Completing the square for H₆⁵⁺ as an octahedron

Nuclei 1–6 (charge 1) are 0.8 from the origin along ±x, ±y and ±z. They are held fixed. An electron in ℝ³, at distances r₁, …, r₆ from them, has H = −½Δ − 1/r₁ − … − 1/r₆ in atomic units. We bound its ground energy E from below by an inequality that holds point by point.

Bounds are rounded outwards (lower ones down, upper ones up). Gaps, and the percentages of them closed, come from the printed numbers.

For any real vector field F, ‖∇ψ + Fψ‖² ≥ 0 shows that E is at least the infimum of W = V + ½div F − ½|F|², V being H's potential. With unit vectors uᵢ pointing away from the nuclei, div uᵢ = 2/rᵢ. So F = u₁ + u₂ + u₃ + u₄ + u₅ + u₆ cancels V exactly, but reaches |F| = 6 far away and proves only E ≥ −18.

The point group Oh makes all 6 sites equivalent. The distances are
site | to 1 | to 2 | to 3 | to 4 | to 5 | to 6
1 | 0 | 1.13 | 1.13 | 1.13 | 1.13 | 1.6

Keep those cusps but let F = Σ fᵢuᵢ weaken with tᵢ = rᵢ/(rᵢ + 1). Then V + ½div F = Σ [(fᵢ − Zᵢ)/rᵢ + ½uᵢ·∇fᵢ], Zᵢ being the charges. Tuning the coefficients, and then searching among round ones nearby, gives
f₁ = 1 − 1.5t₁ − 2.8t₁² + 1.1t₁(t₂+t₃+t₄+t₅) − 0.6t₁t₆,
and the others by symmetry. Far away every t is 1, so Σ fᵢ = 6×0.5 = 3 and W = −4.5. At some nearer points, in floating point, with W from the two rounded columns before it:
point | all tᵢ | all fᵢ | V + ½div F | ½F² | W
centroid | 0.44 0.44 0.44 0.44 0.44 0.44 | 0.53 0.53 0.53 0.53 0.53 0.53 | −5.401 | 0.000 | −5.401
midway 1–2 | 0.36 0.36 0.49 0.49 0.56 0.56 | 0.73 0.73 0.43 0.43 0.34 0.34 | −4.634 | 0.608 | −5.242
1 beyond 1, seen from the centroid | 0.50 0.66 0.66 0.66 0.66 0.72 | 0.79 0.37 0.37 0.37 0.37 0.35 | −1.852 | 3.096 | −4.948
At a nucleus W stays finite, but can depend on the direction of approach: −4.38 ± 0.45 at 1. The lowest value that a search finds is −5.414, at the distances 0.79, 1.5, 1.5, 0.79, 0.79, 1.5 from the nuclei. Points prove nothing between them, so interval arithmetic covers space, up to symmetry, with about 10000 boxes, and proves W ≥ −5.42 in all of them and beyond. Hence E ≥ −5.42.

W is concave in the coefficients, so tuning them is a convex problem. The proved floors below come from unrounded coefficients, tuned with a penalty on their size and a margin far away to spare boxes; the last column is the optimum without those, on sample points and uncertified. If ten million boxes give no proof, the penalty is raised, and the table counts only the last try. Gaps are measured from the top of −5.24113 ≤ E ≤ −5.24049, which 20 Sturmian shells give in 0.4 s.
terms in fᵢ | coefficients | E ≥ | gap/(−E) | boxes | time | optimum
tᵢ | 1 | −7.74 | 48% | 900 | 0.2 s | −7.71
up to tᵢ² | 2 | −7.21 | 38% | 1000 | 0.3 s | −7.12
up to tᵢ⁴ | 4 | −5.82 | 11% | 10000 | 0.5 s | −5.80
up to tᵢ², tᵢtⱼ | 4 | −5.41 | 3.2% | 10000 | 0.6 s | −5.39
up to tᵢ³, tᵢtⱼ | 5 | −5.305 | 1.2% | 400000 | 4.4 s | −5.304
up to tᵢ⁴, tᵢtⱼ, tᵢ²tⱼ, tᵢtⱼ² | 10 | −5.255 | 0.28% | 1000000 | 10 s | −5.253

From the optimum −7.12, two more powers of tᵢ close 70% of the gap, and the products tᵢtⱼ instead close 92%. In the second row, 98% of the optimum's Lagrange multipliers sit within 0.05 of {1–6}, where W swings over −5.49 ± 1.64 with the direction. With the products that swing is ± 0.48. Leaving out one product and its symmetric partners lowers the optimum −5.39 to −5.53 for t₁t₂ (1.13 apart) and −5.42 for t₁t₆ (1.6 apart).